Where the heavier nuclei go in HeH₄⁵⁺ as a piece of the body-centred cubic lattice

Sites 1–5 are fixed at (0,2,0), (1,1,1), (2,0,0), (2,2,0) and (3,3,1), in units of 2.2/√3. Arrangement I has He on 1; II has He on 2; III has He on 4; IV has He on 5. The other sites hold protons. An electron in ℝ³ has H = −½Δ − Σ Zᵢ/rᵢ in atomic units, Zᵢ being the 5 charges and rᵢ its distances to them. How do I, II, III and IV rank by the ground energy E, and by E + U with the nuclear repulsion U?

Bounds are rounded outwards (lower ones down, upper ones up). Differences and the percentage come from the printed bounds.

First, each one's point group, its repulsion, and the upper bound from an atomic orbital exp(−Zᵢrᵢ) on the best site:
I (C₁): U = 5/2.2 + 3/√(19.36/3) + 3/√(38.72/3) + 3/√(53.24/3) is in [5.00086, 5.00087]. Site 1 feels the potential 1/2.2 + 1/2.54 + 1/3.59 + 1/4.21 ≈ 1.36, and gives E ≤ −3.36.
II (Cs): U = 7/2.2 + 2/√(19.36/3) + 3/√(38.72/3) + 2/√(53.24/3) is in [5.27892, 5.27893]. Site 2 feels the potential 3/2.2 + 1/3.59 ≈ 1.64, and gives E ≤ −3.64.
III (Cs): U = 6/2.2 + 4/√(19.36/3) + 2/√(38.72/3) + 2/√(53.24/3) is in [5.33332, 5.33333]. Site 4 feels the potential 2/2.2 + 2/2.54 ≈ 1.70, and gives E ≤ −3.69.
IV (Cs): U = 5/2.2 + 2/√(19.36/3) + 3/√(38.72/3) + 4/√(53.24/3) is in [4.84459, 4.84460]. Site 5 feels the potential 1/2.2 + 1/3.59 + 2/4.21 ≈ 1.21, and gives E ≤ −3.20.

By Lieb's monotonicity theorem, E can't fall if none of the 10 distances shrinks. No matching of equal nuclei does that for any two of I, II, III and IV.

Write E = −k²/2. Relative to −½Δ + k²/2, each k/rᵢ has the eigenvalue 1/n on the nth shell of Sturmians (hydrogen orbitals with exponent k) about its site. Raising these to 1/(N+1) past shell N can only strengthen the attraction, and dropping them only weaken it, so finite matrices enclose E (Birman–Schwinger). The table has these enclosures, and how many of the 6 pairs they order.
N | I | II | III | IV | by E | by E+U | time
2 | [−5.56, −2.17] | [−5.56, −2.30] | [−5.56, −2.28] | [−5.56, −2.11] | 0 | 0 | 70 ms
4 | [−4.01, −2.82] | [−4.10, −3.14] | [−4.09, −3.18] | [−3.98, −2.62] | 0 | 0 | 0.1 s
6 | [−3.62, −3.13] | [−3.82, −3.46] | [−3.84, −3.55] | [−3.51, −2.92] | 1 | 0 | 0.3 s
9 | [−3.48, −3.30] | [−3.72, −3.60] | [−3.755, −3.657] | [−3.33, −3.11] | 4 | 0 | 2.3 s

N = 9 leaves open I/IV, II/III in E, and I/II, I/III, I/IV, II/III, II/IV, III/IV in E + U. The ground state is invariant under its point group, and the same shells give a floor ρ under the second invariant level. So an invariant Gaussian trial function with variance σ² has Temple's E ≥ ⟨H⟩ − σ²/(ρ − ⟨H⟩).
I: 565 functions (16 s) give E ≤ ⟨H⟩ ≤ −3.402643 and σ² ≤ 0.000119; with ρ = −2.69, E(I) ≥ −3.402643 − 0.000119/0.712643 ≥ −3.40281.
II: 359 functions (11 s) give E ≤ ⟨H⟩ ≤ −3.671969 and σ² ≤ 0.000152; with ρ = −2.6, E(II) ≥ −3.671969 − 0.000152/1.071969 ≥ −3.67212.
III: 359 functions (12 s) give E ≤ ⟨H⟩ ≤ −3.714852 and σ² ≤ 0.000125; with ρ = −2.61, E(III) ≥ −3.714852 − 0.000125/1.104852 ≥ −3.71497.
IV: 359 functions (11 s) give E ≤ ⟨H⟩ ≤ −3.239160 and σ² ≤ 0.000108; with ρ = −2.68, E(IV) ≥ −3.239160 − 0.000108/0.55916 ≥ −3.23936.

With the best bounds above, the differences in E are II − III in [0.04273, 0.04301], I − II in [0.26915, 0.26948] and IV − I in [0.16328, 0.16365]. So III < II < I < IV. The widest enclosure is 0.042% of the least difference between III and IV, 0.475492. The differences in E + U are IV − I in [0.00700, 0.00739], II − IV in [0.00136, 0.00174] and III − II in [0.01138, 0.01168]. So I < IV < II < III. I beats IV although its nuclei repel more.